Frustrating spins 1/2 on a 10-site fragment of the triangular lattice

All 10 sites have spin s = 1/2. H = Σ J Sᵢ·Sⱼ over 17 bonds:
J = 1 on 1–3, 1–4, 2–4, 2–5, 3–6, 4–6, 4–7, 5–7, 6–8, 7–8, 8–9, 8–10
J = x on 1–2, 3–4, 4–5, 6–7, 9–10
As x rises from 0, bound the first point x* at which the ground state's total spin changes.

Bounds are rounded outwards (lower ones down, upper ones up), and the intercepts and slopes of the states' lines are rounded up. Percentages come from the printed bounds.

Write H = A + xB. For x ≤ 0, Lieb–Mattis applies to the sublattices {1,2,6,7,9,10} and {3,4,5,8}, of spins 6×1/2 = 3 and 4×1/2 = 2, so S = 1. Let E be the lowest energy with S = 1, and F that of the other 5 sectors. Certified diagonalization (<0.1 s) gives, at x = 0:
S | multiplets | energy ≥ | slope ⟨B⟩ ≤
0 | 42 | −4.312 | 1.018
1 | 90 | −4.722 | 1.034
2 | 75 | −3.720 | 1.125
3 | 35 | −2.298 | 0.942
4 | 9 | −0.011 | 1.070
The one sector left out has energy ≥ 2.999.

Split B into solvable pieces, with S(…) summing spins:
  S₄·S(3,5) ≥ −(1/2)×(1 + 1) = −1
  S₁·S₂ ≥ −(1/2)×(1/2 + 1) = −0.75
  S₆·S₇ ≥ −(1/2)×(1/2 + 1) = −0.75
  S₉·S₁₀ ≥ −(1/2)×(1/2 + 1) = −0.75
So B ≥ −1 − 0.75 − 0.75 − 0.75 = −3.25. By Weyl, F ≥ −4.312 − 3.25x while E's state at x = 0 gives E ≤ −4.721 + 1.034x, so x* ≥ 0.409/4.284 ≥ 0.0954.

E and F are concave, so they lie above their chords and below their states' lines ⟨A⟩ + x⟨B⟩. The spin holds while one of E's lines is under F's chords, and has changed once one of F's lines is under E's chords. A coarse scan first finds the spin changed at x = 1, so start there.
x = 1: E ≥ −4.04 with line −3.772 − 0.267x, and F ≥ −4.452 (S = 0) with line −3.635 − 0.816x.
  −4.721 + 1.034x minus F's chord is −0.409 at 0 and 0.765 at 1, so x* ≥ 1×0.409/1.174 ≥ 0.34.
  −3.635 − 0.816x minus E's chord is 1.087 at 0 and −0.411 at 1, so x* ≤ 1×1.087/1.498 ≤ 0.73.
x = 0.5: E ≥ −4.252 with line −4.653 + 0.804x, and F ≥ −4.243 (S = 0) with line −4.159 − 0.164x.
  [0, 0.5] is safe: at worst, at 0.5, −4.251 < −4.243.
  −4.653 + 0.804x minus F's chord is −0.008 at 0.5 and 0.603 at 1, so x* ≥ 0.5 + 0.5×0.008/0.611 ≥ 0.506.
  −4.159 − 0.164x minus E's chord is 0.011 at 0.5 and −0.283 at 1, so x* ≤ 0.5 + 0.5×0.011/0.294 ≤ 0.519.
x = 0.525: E ≥ −4.2316 with line −4.6427 + 0.7833x, and F ≥ −4.2464 (S = 0) with line −4.1512 − 0.181x.
  −4.6427 + 0.7833x minus F's chord is −0.00805 at 0.5 and 0.0149325 at 0.525, so x* ≥ 0.5 + 0.025×0.00805/0.0229825 ≥ 0.5087.
  −4.1512 − 0.181x minus E's chord is 0.0103 at 0.5 and −0.014625 at 0.525, so x* ≤ 0.5 + 0.025×0.0103/0.024925 ≤ 0.5104.
x = 0.51: E ≥ −4.2434 with line −4.6492 + 0.7959x, and F ≥ −4.2438 (S = 0) with line −4.1565 − 0.1709x.
  −4.6492 + 0.7959x minus F's chord is −0.00825 at 0.5 and 0.000509 at 0.51, so x* ≥ 0.5 + 0.01×0.00825/0.008759 ≥ 0.5094.
  −4.1565 − 0.1709x minus E's chord is 0.01005 at 0.5 and −0.000259 at 0.51, so x* ≤ 0.5 + 0.01×0.01005/0.010309 ≤ 0.5098.

So 0.5094 ≤ x* ≤ 0.5098. The width is 0.079% of the lower end, and Weyl's bound reached 19% of that end. Classical spins start to cant near 0.500. Further diagonalization finds a ground state with S = 0 at x = 0.511, 1, 1.5, 2, 3, 5 and 10.